Particular solutions in a convex pentagon

The vertices are A(0, 0), B(2, 0), C(4, 2), D(3, 2) and E(0, 1), anticlockwise. Enclose the lowest eigenvalues of the continuum −∇² with hard walls.

Bounds are rounded outwards (lower ones down, upper ones up), and the relative error ε is rounded up.

In polar coordinates about a corner, with θ = 0 on the next side and continuous across the polygon, write [ν] = J_ν(2.5r) sin νθ. If ν is a multiple of 180°/angle, this vanishes on both adjacent sides. The sum u of the terms below solves −∇²u = 2.5²u exactly, and is fitted to be small on the walls. Every fit starts from an accurate finite-element estimate of the level.

corner | angle | terms | r, θ at (1.6, 0.8) | value there
A | 90° | 0.43[2] − 0.11[4] | 1.789, 26.6° | 0.042
B | 135° | 1.64[4/3] + 0.25[8/3] + 0.62[4] − 0.41[16/3] | 0.8944, 71.6° | 0.842
C | 45° | −0.21[4] | 2.683, 26.6° | −0.046
D | 161.57° | −0.01[1.114] − 0.01[2.228] − 0.55[3.342] − 0.15[4.456] − 1.28[5.571] | 1.844, 22.2° | −0.412
E | 108.43° | 1[1.660] − 0.88[3.320] + 0.6[4.980] | 1.612, 82.9° | 0.576

side | u at its midpoint, corner by corner | proved bound on its size along the side
AB | 0.0397 − 0.2349 + 0.1945 = −0.0007 | 0.0057
BC | −0.0268 + 0.0641 − 0.0392 = −0.0019 | 0.0098
CD | 0.1138 − 0.0922 − 0.0229 = −0.0013 | 0.0043
DE | −0.0240 + 0.0758 − 0.0447 = 0.0071 | 0.0073
EA | 0.1180 + 0.0185 − 0.1353 = 0.0012 | 0.0028

On the disc of radius 0.65 about (1.6, 0.8), the angular mean of u is 1.002 J₀(2.5r), whose square integrates to 1.002²π×0.65²(J₀² + J₁²), with J₀ = 0.441 and J₁ = 0.572 at the rim. So ‖u‖ ≥ 0.833. Then ε = (wall maximum)√area/‖u‖ ≤ 0.0098√4.5/0.833 ≤ 0.025, and Moler–Payne puts a level between 2.5²/(1 ± ε), in [6.09, 6.42]. It is λ₁, since finite elements prove λ₂ ≥ 10.1. Longer sums, with the wavenumber refitted, give:

terms | relative error ε | lower | upper | time
16 | 0.016 | 6.17 | 6.38 | 0.1 s
24 | 0.00082 | 6.268 | 6.280 | 0.2 s
32 | 3.9×10⁻⁵ | 6.27380 | 6.27430 | 0.2 s
40 | 8.5×10⁻⁶ | 6.27399 | 6.27411 | 0.3 s
48 | 2.0×10⁻⁶ | 6.274035 | 6.274061 | 0.4 s

With one corner left out and all 32 terms placed at the others, ε is 0.046 without B (ν = 4/3), 0.0064 without E (ν = 1.660), 0.0044 without D (ν = 1.114), 0.00012 without A (ν = 2) and 4.1×10⁻⁵ without C (ν = 4).

Higher levels are enclosed in the same way, and numbered by finite-element bounds on their neighbours.

level | the one before ≤ | the next ≥ | ε, 48 terms | enclosure
2 | 6.28 | 14.2 | 1.1×10⁻⁵ | 10.19427 to 10.19450
3 | 10.2 | 19.4 | 0.00014 | 14.4021 to 14.4062
4 | 14.5 | 20.8 | 0.00016 | 19.7880 to 19.7944